Limits on short-range order in an alloy on the kagome bilayer

The infinite kagome bilayer consists of the integer points (x, y, z) with z = 0 or 1, and x and y not both even, with metric R² = x² + xy + y² + z². A fraction θ of the sites hold solute atoms (n = 1), and the rest host atoms (n = 0). Each symmetry class of pairs has a mean P = ⟨nᵢnⱼ⟩ and a Warren–Cowley parameter α = (P − θ²)/(θ − θ²).

class | R² | example | pairs per site
1 | 1 | (1,0,0) to (0,1,0), Δz = 0 | 2
1′ | 1 | (1,0,0) to (1,0,1), Δz = ±1 | 1/2
2 | 2 | (0,1,0) to (1,0,1) | 2
3 | 3 | (−1,0,0) to (0,1,0) | 2

Bound α₃ from both sides, over all arrangements with (θ, α₁, α₁′, α₂) = (1/6, −0.2, −0.2, −0.2), (1/4, 0.7, −0.3, −0.1) or (2/5, 0.1, 0.05, −0.25).

An inequality that holds in every state of a small cluster can be averaged over all the cluster's symmetry images. That makes it a linear constraint on the moments (θ, P₁, P₁′, P₂, P₃) in any configuration, periodic or not. Below, a, b, c, … are the values on a cluster's sites, in order, and brackets give the classes of their pairs. Coexisting domains of periodic structures attain any weighted mean of their moments.

For (1/6, −0.2, −0.2, −0.2), P = (1 + 5α)/36.
Trivially P₁ ≥ 0, so α₁ ≥ −1/5. Let I be the pure host, with moments (0, 0, 0, 0, 0). Let II be solute atoms only at (0,1,0), (1,0,1), with periods (2,0,0), (0,2,0) (6-site cell), with moments (1/3, 0, 0, 1/6, 0). The mixture (1/2) I + (1/2) II attains it.
On the pair a (1,0,0), b (0,1,0) [in class 1], L₁ = ⟨b(1−a)⟩ = θ − P₁ ≥ 0.
P₁ = θ − L₁ ≤ 1/6, so α₁ ≤ 1. Let III be the pure solute, with moments (1, 1, 1, 1, 1). The mixture (5/6) I + (1/6) III attains it.

Now fix α₁ = −0.2, so that P₁ = 0.
Trivially P₁′ ≥ 0, so α₁′ ≥ −1/5. The mixture (1/2) I + (1/2) II attains it.
On (1,0,0), (1,0,1) [in class 1′], L₂ = ⟨b(1−a)⟩ = θ − P₁′ ≥ 0.
P₁′ = θ − L₂ ≤ 1/6, so α₁′ ≤ 1. Let IV be solute atoms only where y ≡ 0 mod 2 (6-site cell), with moments (1/3, 0, 1/3, 0, 0). The mixture (1/2) I + (1/2) IV attains it.

Now fix α₁′ = −0.2, so that P₁ = 0 and P₁′ = 0.
Trivially P₂ ≥ 0, so α₂ ≥ −1/5. Let V be solute atoms only where 2y + z ≡ 1 mod 4 (6-site cell), with moments (1/6, 0, 0, 0, 0). Pure V attains it.
On the triangle a (1,0,0), b (0,1,0), c (1,1,1) [ab in class 1; ac, bc in 2], the integer N = a+b−c has ⟨N⟩ = θ and ⟨N²⟩ = 3θ + 2P₁ − 4P₂, so N(N−1) ≥ 0 gives L₃ = θ + P₁ − 2P₂ ≥ 0.
P₂ = (θ + P₁ − L₃)/2 ≤ 1/12, so α₂ ≤ 2/5. The mixture (1/2) I + (1/2) II attains it.

Now fix α₂ = −0.2, so that P₁ = 0, P₁′ = 0 and P₂ = 0.
Trivially P₃ ≥ 0, so α₃ ≥ −1/5. Pure V attains it.
On (−1,0,0), (0,1,0) [in class 3], L₄ = ⟨a(1−b)⟩ = θ − P₃ ≥ 0.
P₃ = θ − L₄ ≤ 1/6, so α₃ ≤ 1. Let VI be solute atoms only where 2x − 2y + z ≡ 0 mod 6 (18-site cell), with moments (1/6, 0, 0, 0, 1/6). Pure VI attains it. These bounds on α₃ span 100% of a lone pair's range, −1/5 to 1.

For (1/4, 0.7, −0.3, −0.1), P = (1 + 3α)/16, so P₁ = 31/160, P₁′ = 1/160 and P₂ = 7/160.
On (1,0,0), (−1,1,0), (0,1,0) [ac, bc in 1; ab in 3], (a+b−c)(a+b−c−1) ≥ 0 gives L₅ = θ − 2P₁ + P₃ ≥ 0.
P₃ = 2P₁ + L₅ − θ ≥ 11/80, so α₃ ≥ 2/5. Let VII be solute atoms only where y + 2z ≡ 1 mod 4 (12-site cell), with moments (1/3, 1/6, 0, 0, 0). Let VIII be solute atoms only where y + 2z ≡ 0, 1 mod 4 (12-site cell), with moments (1/2, 1/3, 0, 1/6, 1/6). Let IX be solute atoms only where z ≡ 1 mod 2 (6-site cell), with moments (1/2, 1/2, 0, 0, 1/2). The mixture (15/32) I + (9/80) VII + (9/40) VIII + (3/16) IX + (1/160) III attains it.
P₃ = θ − L₄ ≤ 1/4, so α₃ ≤ 1. Let X be solute atoms only where x − y ≡ 0 mod 3 (18-site cell), with moments (1/3, 0, 1/3, 0, 1/3). Let XI be solute atoms only where 2x − 2y + z ≡ 0, 3, 5 mod 6 (18-site cell), with moments (1/2, 1/6, 0, 1/3, 1/2). The mixture (15/32) I + (3/80) VI + (3/160) X + (21/160) XI + (11/32) IX attains it. These bounds on α₃ span 45% of a lone pair's range, −1/3 to 1. They rule out α₃ = 0.

For (2/5, 0.1, 0.05, −0.25), P = (4 + 6α)/25, so P₁ = 23/125, P₁′ = 43/250 and P₂ = 1/10.
On (1,−1,0), (−1,0,0), (0,1,0) [all pairs in class 3], (a+b+c−1)(a+b+c−2) ≥ 0 gives L₆ = 1 − 3θ + 3P₃ ≥ 0.
P₃ = (3θ + L₆ − 1)/3 ≥ 1/15, so α₃ ≥ −7/18. Let XII be solute atoms only where y ≡ 1 mod 4 (12-site cell), with moments (1/3, 1/6, 1/3, 1/6, 0). Let XIII be solute atoms only where y ≡ 0, 3 mod 4 (12-site cell), with moments (1/2, 1/3, 1/2, 1/3, 1/6). The mixture (37/125) IV + (18/125) VII + (4/25) XII + (9/25) VIII + (1/25) XIII attains it.
P₃ = θ − L₄ ≤ 2/5, so α₃ ≤ 1. The mixture (21/250) I + (54/125) X + (27/125) XI + (6/25) IX + (7/250) III attains it. These bounds on α₃ span 83% of a lone pair's range, −2/3 to 1.

The searches whose results were kept took 0.01 s, with candidate clusters and inequalities already listed.